How low can the lattice energy of rigid-ion ZrNF be, over all crystal structures?

Ions are modelled as classical hard spheres with central point charges: Zr⁴⁺ of radius 0.75 Å, N³⁻ of radius 1.45 Å and F⁻ of radius 1.35 Å. Two ions that don't overlap have the energy Z_i Z_j/r, with r in Å, so the unit is e²/(4πε₀ Å), about 14.4 eV. The radii only define a model, which needn't reproduce a real compound. Bound E₀, the infimum of the Ewald energy per formula unit over all periodic arrangements with the composition ZrNF, at any density and with any cell.

Bounds are rounded outwards (lower ones down, upper ones up). Gaps come from the printed bounds.

Onsager spreads each charge over its ion's surface. By Newton's theorem no pair energy changes, and the total with the self-energies Z²/(2R) is a nonnegative field energy. So E₀ ≥ −(16/0.75 + 9/1.45 + 1/1.35)/2 ≈ −(21.3333 + 6.2069 + 0.7407)/2 ≥ −14.15. Shells of like sign may overlap, since that only lowers their repulsion. So the cations' shells can grow by δ if the anions' shrink by δ. The best δ solves 16/(0.75 + δ)² = 9/(1.45 − δ)² + 1/(1.35 − δ)², and δ = 0.47 gives E₀ ≥ −(16/1.22 + 9/0.98 + 1/0.88)/2 ≈ −(13.1148 + 9.1837 + 1.1364)/2 ≥ −11.72.

The contact distances are Zr–Zr 1.5, Zr–N 2.2, Zr–F 2.1, N–N 2.9, N–F 2.8, F–F 2.7, and the radius ratios are 0.52 and 0.56. Each structure type (or its antitype) below has its free parameters tuned within a range and is shrunk until ions touch. Only the nearest shells are listed.
type | N around Zr | F around Zr | touching, to 0.5% | volume (Å³) | E, at most
PbFCl (c/a = 1.4) | 4 at 2.20, 8 at 4.77 | 1 at 2.43, 4 at 3.24 | Zr–N, N–F | 53.2 | −9.337
half-Heusler | 4 at 2.42, 12 at 4.64 | 4 at 2.42, 12 at 4.64 | N–F | 43.9 | −8.935
The first is P4/nmm (origin choice 1) with a = 4.237 and c/a = 1.4, Zr at (0, 1/2, 0.1), N at (0, 0, 0), F at (0, 1/2, 0.691).
The PbFCl type lies 2.383 above the better smearing bound. No shells overlap in it, so all of that is field energy.

More generally, replace each pair energy by a smooth h_ij(r) that is no larger beyond contact. If the matrix of Fourier transforms ĥ_ij(k) is positive semidefinite, the sum of h over all pairs and self-pairs is a sum of squares over k, so E₀ ≥ −[h_ZrZr(0) + h_NN(0) + h_FF(0)]/2. A semidefinite program takes h_ij as a Gaussian-smoothed pair energy plus a polynomial in r² times a Gaussian, and interval arithmetic verifies it. Its dual is the relaxed optimum, a set of neighbour shells (uncertified, and counted only above 0.02 neighbours) that no crystal need have. Gaps are relative to the best lattice energy found.
method | N touching Zr | F touching Zr | h_ZrZr(0), h_NN(0), h_FF(0) | lower bound | gap | seconds (per Gaussian width)
ionic radii | – | – | 21.333, 6.207, 0.741 | −14.15 | 52% | –
shifted radii | – | – | 13.115, 9.184, 1.136 | −11.72 | 26% | –
degree 3 | 6.09 | 2.1 | 10.615, 9.198, 1.135 | −10.48 | 12% | 0.4
degree 7 | 5.44 | 1.93 | 10.074, 9.181, 1.138 | −10.197 | 9.2% | 0.8
degree 15 | 5.36 | 1.91 | 10.066, 9.142, 1.133 | −10.171 | 8.9% | 1.1
degree 23 | 5.36 | 1.91 | 10.067, 9.140, 1.133 | −10.170 | 8.9% | 2.2
So −10.170 ≤ E₀ ≤ −9.337.

nearest shells | relaxed optimum | PbFCl type
Zr around Zr | 13.3 at 3.45, 21.9 at 5.59 | 4 at 3.22, 4 at 4.24
N around Zr | 5.36 at 2.20, 7.79 at 3.78 | 4 at 2.20, 8 at 4.77
F around Zr | 1.91 at 2.10, 2.97 at 3.67 | 1 at 2.43, 4 at 3.24
N around N | 10.1 at 2.90, 11.4 at 4.37 | 4 at 3.00, 4 at 4.24
F around N | 4.32 at 2.80, 3.37 at 4.26 | 4 at 2.80, 4 at 4.61
F around F | 3.31 at 4.15, 8.6 at 5.11 | 4 at 3.76, 4 at 4.24
Without the hard cores between like charges, the bound falls to −10.47, and the optimum has N–N pairs at 2.59 and N–F pairs at 2.44.